Replacing the long-range repulsion in the 2-vinylallyl radical by a short-range lower bound

The molecule is C₅H₇, with the SMILES [CH2]C(=C)C=C. Its five carbons, numbered in that order, have one π orbital each, and the four bonds are 1–2–3, 4–5 and 2–4. The Hamiltonian is H = −t Σ hᵢⱼ + U Σ nᵢ↑nᵢ↓ + Σ Vᵢⱼ(nᵢ − 1)(nⱼ − 1), where hᵢⱼ = Σσ (c†ᵢσ cⱼσ + h.c.) hops along a bond. Here t = 2.4 eV and U = 11.26 eV. The geometry is idealized as flat, with bonds of 1.4 Å and 120° angles; 1–2–4–5 is trans. The last sum has each pair of atoms once. At r Å apart, Vᵢⱼ is Ohno's form U/√(1 + (Ur/14.4)²) rounded to 0.01 eV, which at the shortest distances gives 7.59 eV at 1.40 Å, 5.25 eV at 2.425 Å and 4.68 eV at 2.80 Å.

E₀ is the lowest energy of this finite Pariser–Parr–Pople model with five π electrons. How much of the repulsion can a short-range model keep, while staying below it as an operator?

Bounds are rounded outwards (lower ones down, upper ones up), and the uniform repulsion W is rounded down. Errors come from the printed numbers.

Up to one-body terms the repulsion is ½Σᵢⱼ Vᵢⱼnᵢnⱼ, with Vᵢᵢ = U. Its rows are:
atom 1: 11.26, 7.59, 5.25, 5.25, 3.67
atom 2: 7.59, 11.26, 7.59, 7.59, 5.25
atom 3: 5.25, 7.59, 11.26, 5.25, 4.68
atom 4: 5.25, 7.59, 5.25, 11.26, 7.59
atom 5: 3.67, 5.25, 4.68, 7.59, 11.26

Put xᵢ = nᵢ − 1, so that Σxᵢ = 0; all eigenvalues below are on such neutral vectors. If V − W is positive semidefinite on them, dropping ½x·(V − W)x can only lower the energy. This is Onsager's argument, and it leaves the repulsion W and a one-body potential. The simpler model's ground state, tried in the full H, also gives an upper bound. A uniform on-site W can be as large as V's least eigenvalue, 2.167 eV, whose charge pattern is (0.22, −0.73, 0.29, 0.51, −0.29). With W = 2.16 eV, the dropped term's mean in H's numerical ground state is spread over V's eigenvectors as follows.

eigenvalue v | ⟨x²⟩ along it | ½(v − 2.16)⟨x²⟩
2.167 | 0.6311 | 0.002
3.983 | 0.5306 | 0.484
6.010 | 0.2533 | 0.488
8.996 | 0.0958 | 0.327

A small semidefinite program then chooses, for each of two ranges, a W that is positive semidefinite on neutral vectors and makes that mean nearly least, and V − W ⪰ 0 is checked exactly after rounding. The table has each entry where some W isn't 0.

atom or pair | V | W on-site | W up to one bond
1 | 11.26 | 6.42 | 5.54
2 | 11.26 | 0.51 | 3.40
3 | 11.26 | 4.83 | 4.89
4 | 11.26 | 2.36 | 6.33
5 | 11.26 | 3.36 | 8.24
1–2 | 7.59 | 0 | 0.97
2–3 | 7.59 | 0 | 0.72
2–4 | 7.59 | 0 | 1.22
4–5 | 7.59 | 0 | 3.95

Each interacting model's energy is certified by Cholesky factorization in every spin sector, in about 0.02 s. The best determinant found gives −8.211 eV, which is 0.600 eV above the last row's upper bound. Errors are measured from that bound, as shares of this correlation energy.

W | largest eigenvalue of V − W | dropped term's mean in H's state | Σ⟨nᵢ↑nᵢ↓⟩ in the simpler model | E₀ ≥ | E₀ ≤ | lower bound's error
none (Hartree) | 9.00 | 2.933 | 1.12 | −12.544 | −7.871 | 622%
uniform on-site | 6.84 | 1.301 | 0.92 | −10.333 | −8.537 | 254%
on-site | 5.57 | 0.650 | 0.81 | −9.554 | −8.699 | 124%
up to one bond | 1.16 | 0.199 | 0.78 | −9.020 | −8.802 | 35%
all of V | 0.00 | 0.000 | 0.76 | −8.812 | −8.811 | –

Cutting V off in the fluctuations x, while keeping the one-body potential, isn't safe. Taking U alone or U and the bonds' Vᵢⱼ as W leaves least eigenvalues of −9.09 and −8.38 eV in V − W, and gives energies of about −5.022 and −9.057 eV, the first of which is above E₀.